The π population of C2 in trans-urocanic acid from density matrices under an energy cap

trans-Urocanic acid, C₆H₆N₂O₂, has the SMILES OC(=O)/C=C/c1c[nH]cn1, whose order numbers its heavy atoms. It is held planar, with these (y, z) in Å: O1 (1.07, 3.80), C2 (0.01, 2.95), O3 (−1.14, 3.36), C4 (0.44, 1.55), C5 (−0.48, 0.56), C6 (−0.18, −0.85), C7 (−1.09, −1.90), N8 (−0.33, −3.04), C9 (0.99, −2.66), N10 (1.11, −1.36), H on O1 (0.69, 4.70). The other hydrogens lie on the outer bisectors, with C–H = 1.09 Å and N–H = 1.01 Å. Ĥ is the Coulomb Hamiltonian of 8 of its 12 valence π electrons (64 electrons in all are frozen) in 8 orbitals: π₃² π₄² π₅² π₆² of Hartree–Fock (RHF) in 6-31G, and the 4 virtual π combinations closest to the STO-3G space. Its rounded integrals define a finite-basis problem, not the continuum one. Energies are in mEh, with totals counted from E(RHF) = −489.098 Eh. The Fock levels are π₃ −476 (43% on O1), π₄ −447 (26% on N8), π₅ −392 (33% on N10), π₆ −313 (27% on C4), π₇ 144 (28% on C5), π₈ 244 (41% on C9), π₉ 298 (30% on C2) and π₁₀ 403 (27% on C5). Percentages are uncertified weights of orbitals on atoms and, below, of vectors in excitations i → a of the RHF determinant (only the largest are listed).

ψ is the lowest of 1764 ¹A′ states (in Cs), and A is the π population of C2, the number of electrons in its atomic orbital. Operators are projected on these states. Atomic orbitals are the valence STO-3G functions, projected on all valence π orbitals, inactive ones included, and Löwdin-orthogonalized. Enclose ⟨A⟩ in ψ by semidefinite programs over the 1108 elements of the one- and two-electron density matrices, given the electron number N, the spin S and an upper bound U on the energy. Bounds are rounded outwards. Widths are taken from the printed bounds; other table entries, intermediate steps and diagnostics use unrounded values.

The one-electron matrix of A has the rounded eigenvalues 0 (×7), 0.687, and the frozen electrons add 0.626. Filling the unrounded ones from either end with 4 pairs gives A₋ = 0.62 ≤ A ≤ A₊ = 2. Shell by shell, RHF gives 0.62610 (frozen electrons) + 2×0.05462 (π₃) + 2×0.01120 (π₄) + 2×0.00010 (π₅) + 2×0.00323 (π₆) ≈ 0.7644. Every state has ⟨O†O⟩ ≥ 0 for O ~ aa (D), a†a† (Q) and a†a (G), and ⟨O†O + OO†⟩ ≥ 0 for aaa (T1). For O ~ a†a that keep its spin and spatial symmetry, the eigenstate ψ also obeys 28 Brillouin equations ⟨[Ĥ, O]⟩ = 0 (B) and, being the lowest, stability, ⟨[O†, [Ĥ, O]]⟩ ≥ 0 (St). So ⟨A⟩ lies between the extremes of A over all density matrices that pass these tests and have ⟨Ĥ⟩ ≤ U; no gap is needed. With U = −73.24, from full CI, verified dual solutions give these intervals, whose widths are in units of 0.0183, the distance from RHF's 0.7644 to the uncertified true 0.7827:
conditions | largest block | seconds | energy ≥ | ⟨A⟩ | width
D and occupations ≤ 2 | 36 | 1.0 | −2342 | [0.62, A₊] | 75
DQ | 36 | 1.8 | −991 | [0.63, 1.77] | 62
DQG | 64 | 3.6 | −81.8 | [0.71, 0.88] | 9.3
DQG + B | 64 | 3.5 | −81.8 | [0.763, 0.831] | 3.7
DQG + T1 | 168 | 10 | −74.9 | [0.752, 0.819] | 3.7
DQG + T1 + B | 168 | 10 | −74.9 | [0.771, 0.800] | 1.6

B removes 60% of the DQG width. It cannot raise the energy bound, since the relaxed set is closed under orbital rotations. T1 takes the distance from that bound to U from 8.56 to 1.66, for which a square-root law predicts a width of 0.17×√(1.66/8.56) ≈ 0.075; it is 0.067. Keeping occupations between 0 and 2, DQG + B gives [0.75, 0.89] without D, [0.760, 0.856] without Q and [0.72, 1.71] without G.

On states of this N and S, with the squares O†O sorted by O's spin, the DQG certificates read, with rounded multipliers, A − 0.71 ⪰ 0.00352(U − Ĥ) + squares, whose mean in ψ includes 47% from singlet G, 28% from triplet G and 11% from singlet Q; and 0.88 − A ⪰ 0.00543(U − Ĥ) + squares, whose mean in ψ includes 29% from singlet Q, 29% from singlet G and 24% from triplet G. DQG's extreme one-electron density matrices (uncertified) differ most in:
element | of A | at the minimum | in ψ | at the maximum
π₃–π₉ | 0.128 | −0.088 | 0.001 | 0.087
π₃–π₇ | 0.101 | −0.082 | 0.003 | 0.089
π₄–π₇ | 0.046 | −0.023 | 0.010 | 0.070
π₃–π₁₀ | 0.075 | −0.043 | 0.004 | 0.046
The minimum has |⟨[Ĥ, O]⟩| = 110 for the rotation of π₃ into π₉, and a violated doublet T1 condition, led by a(π₅) a(π₆) a(π₈). The maximum has |⟨[Ĥ, O]⟩| = 110 for the rotation of π₃ into π₉, and a violated doublet T1 condition, led by a(π₃) a(π₃) a(π₈).

Looser caps give these intervals, beside the extremes over genuine states under the same cap:
cap U | all ¹A′ states (uncertified) | DQG | DQG + B | DQG + B + St
none | – | [0.62, A₊] | [0.62, A₊] | [0.67, 1.69]
0 (RHF) | [0.64, 1.07] | [0.63, 1.11] | [0.74, 1.00] | [0.74, 1.00]
−68.6 (CISD) | [0.73, 0.84] | [0.70, 0.90] | [0.760, 0.844] | [0.760, 0.844]
−73.24 (full CI) | [0.7809, 0.7845] | [0.71, 0.88] | [0.763, 0.831] | [0.763, 0.831]

Under the RHF and CISD caps, DQG + B gives a narrower interval than perfect knowledge of which density matrices belong to states would. With no cap, B and St leave 74% of DQG's interval, and B alone 100%. The RHF value, 0.7644, is first excluded by DQG + T1 + B, and that proves that correlation in this space raises ⟨A⟩ by 0.006 to 0.036.